Local energies for two electrons on an open chain of four sites

The bonds ⟨ij⟩ are 1–2, 2–3, 3–4. An up and a down electron hop with amplitude −t, and have energy U on the same site and V on bonded sites. Enclose the lowest eigenvalue E₀ for
  (a) t = 3; U = 4; V = −2
  (b) t = 3 on 2–3 and 1 elsewhere; U = 8; V = 3
  (c) t = 1; U = −8; V = −1

Bounds are rounded outwards (lower ones down, upper ones up). Percentages come from the rounded numbers as printed.

(a) Let ψ depend on the particles' sites, in the order named. No off-diagonal element is positive, so by Perron–Frobenius some ground state is nonnegative and has every symmetry. Up to the site permutation (1 4)(2 3), and exchanging the electrons, the amplitudes (with their weights) are ψ₁ on [1,1] (2), ψ₂ on [1,2] (4), ψ₃ on [1,3] (4), ψ₄ on [1,4] (2), ψ₅ on [2,2] (2), ψ₆ on [2,3] (2). The weight w counts the configurations that share an amplitude. H is symmetric for the squared norm Σ wψ², and ⟨H⟩ = Σ wψ(Hψ)/Σ wψ². On the amplitudes, H acts as
  (Hψ)₁ = 4ψ₁ − 6ψ₂
  (Hψ)₂ = −3ψ₁ − 2ψ₂ − 3ψ₃ − 3ψ₅
  (Hψ)₃ = −3ψ₂ − 3ψ₄ − 3ψ₆
  (Hψ)₄ = −6ψ₃
  (Hψ)₅ = −6ψ₂ + 4ψ₅ − 6ψ₆
  (Hψ)₆ = −6ψ₃ − 6ψ₅ − 2ψ₆
The row sums are −2, −11, −9, −6, −8, −14, so E₀ ≥ −14 (Gershgorin).

For any positive ψ, the lowest level is a weighted average of the entry-by-entry ratios Hψ/ψ, as the overlap of ψ with that nonnegative ground state shows. So the least ratio is a lower bound (Barta), while ⟨H⟩ is an upper bound. ψ = (1, 2, 2, 2, 2, 3) gives Hψ = (−8, −19, −21, −12, −22, −30), with ratios −8, −9.5, −10.5, −6, −11, −10. The least gives E₀ ≥ −11, and ⟨H⟩ = (−16 − 152 − 168 − 48 − 88 − 180)/(2 + 16 + 16 + 8 + 8 + 18) = −163/17 ≤ −9.5882.

ψ = (3, 6, 6, 4, 7, 10) gives Hψ = (−24, −60, −60, −36, −68, −98), with ratios of about −8, −10, −10, −9, −9.71, −9.8. The least gives E₀ ≥ −10, and ⟨H⟩ = (−144 − 1440 − 1440 − 288 − 952 − 1960)/(18 + 144 + 144 + 32 + 98 + 200) = −1556/159 ≤ −9.7861.

ψ = (23, 52, 52, 32, 60, 86) gives Hψ = (−220, −509, −510, −312, −588, −844), with ratios of about −9.57, −9.79, −9.81, −9.75, −9.8, −9.81. The least gives E₀ ≥ −422/43 ≥ −9.8140, and ⟨H⟩ = (−10120 − 105872 − 106080 − 19968 − 70560 − 145168)/(1058 + 10816 + 10816 + 2048 + 7200 + 14792) ≤ −9.7960.

Hence −9.8140 ≤ E₀ ≤ −9.7960, a gap of 0.23% of the trial energy's depth below the best unsymmetrized configuration (at −2). Numerically (uncertified) E₀ ≈ −9.7962, so the lower bound has 99% of the slack.

(b) Now
  (Hψ)₁ = 8ψ₁ − 2ψ₂
  (Hψ)₂ = −ψ₁ + 3ψ₂ − 3ψ₃ − ψ₅
  (Hψ)₃ = −3ψ₂ − ψ₄ − ψ₆
  (Hψ)₄ = −2ψ₃
  (Hψ)₅ = −2ψ₂ + 8ψ₅ − 6ψ₆
  (Hψ)₆ = −2ψ₃ − 6ψ₅ + 3ψ₆
The row sums are 6, −2, −5, −2, 0, −5, so E₀ ≥ −5.

ψ = (1, 2, 3, 2, 2, 3) gives Hψ = (4, −6, −11, −6, −6, −9), with ratios of about 4, −3, −3.67, −3, −3, −3. The least gives E₀ ≥ −11/3 ≥ −3.6667, and ⟨H⟩ = (8 − 48 − 132 − 24 − 24 − 54)/(2 + 16 + 36 + 8 + 8 + 18) = −137/44 ≤ −3.1136.

ψ = (2, 10, 17, 11, 10, 15) gives Hψ = (−4, −33, −56, −34, −30, −49), with ratios of about −2, −3.3, −3.29, −3.09, −3, −3.27. The least gives E₀ ≥ −33/10 = −3.3, and ⟨H⟩ = (−16 − 1320 − 3808 − 748 − 600 − 1470)/(8 + 400 + 1156 + 242 + 200 + 450) = −3981/1228 ≤ −3.2418.

ψ = (10, 53, 90, 56, 51, 78) gives Hψ = (−26, −172, −293, −180, −166, −252), with ratios of about −2.6, −3.25, −3.26, −3.21, −3.25, −3.23. The least gives E₀ ≥ −293/90 ≥ −3.2556, and ⟨H⟩ = (−520 − 36464 − 105480 − 20160 − 16932 − 39312)/(200 + 11236 + 32400 + 6272 + 5202 + 12168) ≤ −3.2435.

Hence −3.2556 ≤ E₀ ≤ −3.2435, a gap of 0.37% of the trial energy's depth below the best unsymmetrized configuration (at 0). Numerically E₀ ≈ −3.2437, so the lower bound has 98% of the slack.

(c) Now
  (Hψ)₁ = −8ψ₁ − 2ψ₂
  (Hψ)₂ = −ψ₁ − ψ₂ − ψ₃ − ψ₅
  (Hψ)₃ = −ψ₂ − ψ₄ − ψ₆
  (Hψ)₄ = −2ψ₃
  (Hψ)₅ = −2ψ₂ − 8ψ₅ − 2ψ₆
  (Hψ)₆ = −2ψ₃ − 2ψ₅ − ψ₆
The row sums are −10, −4, −3, −2, −12, −5, so E₀ ≥ −12.

ψ = (2, 1, 1, 1, 5, 2) gives Hψ = (−18, −9, −4, −2, −46, −14), with ratios −9, −9, −4, −2, −9.2, −7. The least gives E₀ ≥ −46/5 = −9.2, and ⟨H⟩ = (−72 − 36 − 16 − 4 − 460 − 56)/(8 + 4 + 4 + 2 + 50 + 8) = −161/19 ≤ −8.4736.

ψ = (4, 2, 1, 1, 10, 3) gives Hψ = (−36, −17, −6, −2, −90, −25), with ratios of about −9, −8.5, −6, −2, −9, −8.33. The least gives E₀ ≥ −9, and ⟨H⟩ = (−288 − 136 − 24 − 4 − 1800 − 150)/(32 + 16 + 4 + 2 + 200 + 18) = −1201/136 ≤ −8.8308.

ψ = (31, 14, 4, 1, 75, 20) gives Hψ = (−276, −124, −35, −8, −668, −178), with ratios of about −8.90, −8.86, −8.75, −8, −8.91, −8.9. The least gives E₀ ≥ −668/75 ≥ −8.9067, and ⟨H⟩ = (−17112 − 6944 − 560 − 16 − 100200 − 7120)/(1922 + 784 + 64 + 2 + 11250 + 800) ≤ −8.9024.

Hence −8.9067 ≤ E₀ ≤ −8.9024, a gap of 0.48% of the trial energy's depth below the best unsymmetrized configuration (at −8). Numerically E₀ ≈ −8.90249, so the lower bound has 98% of the slack.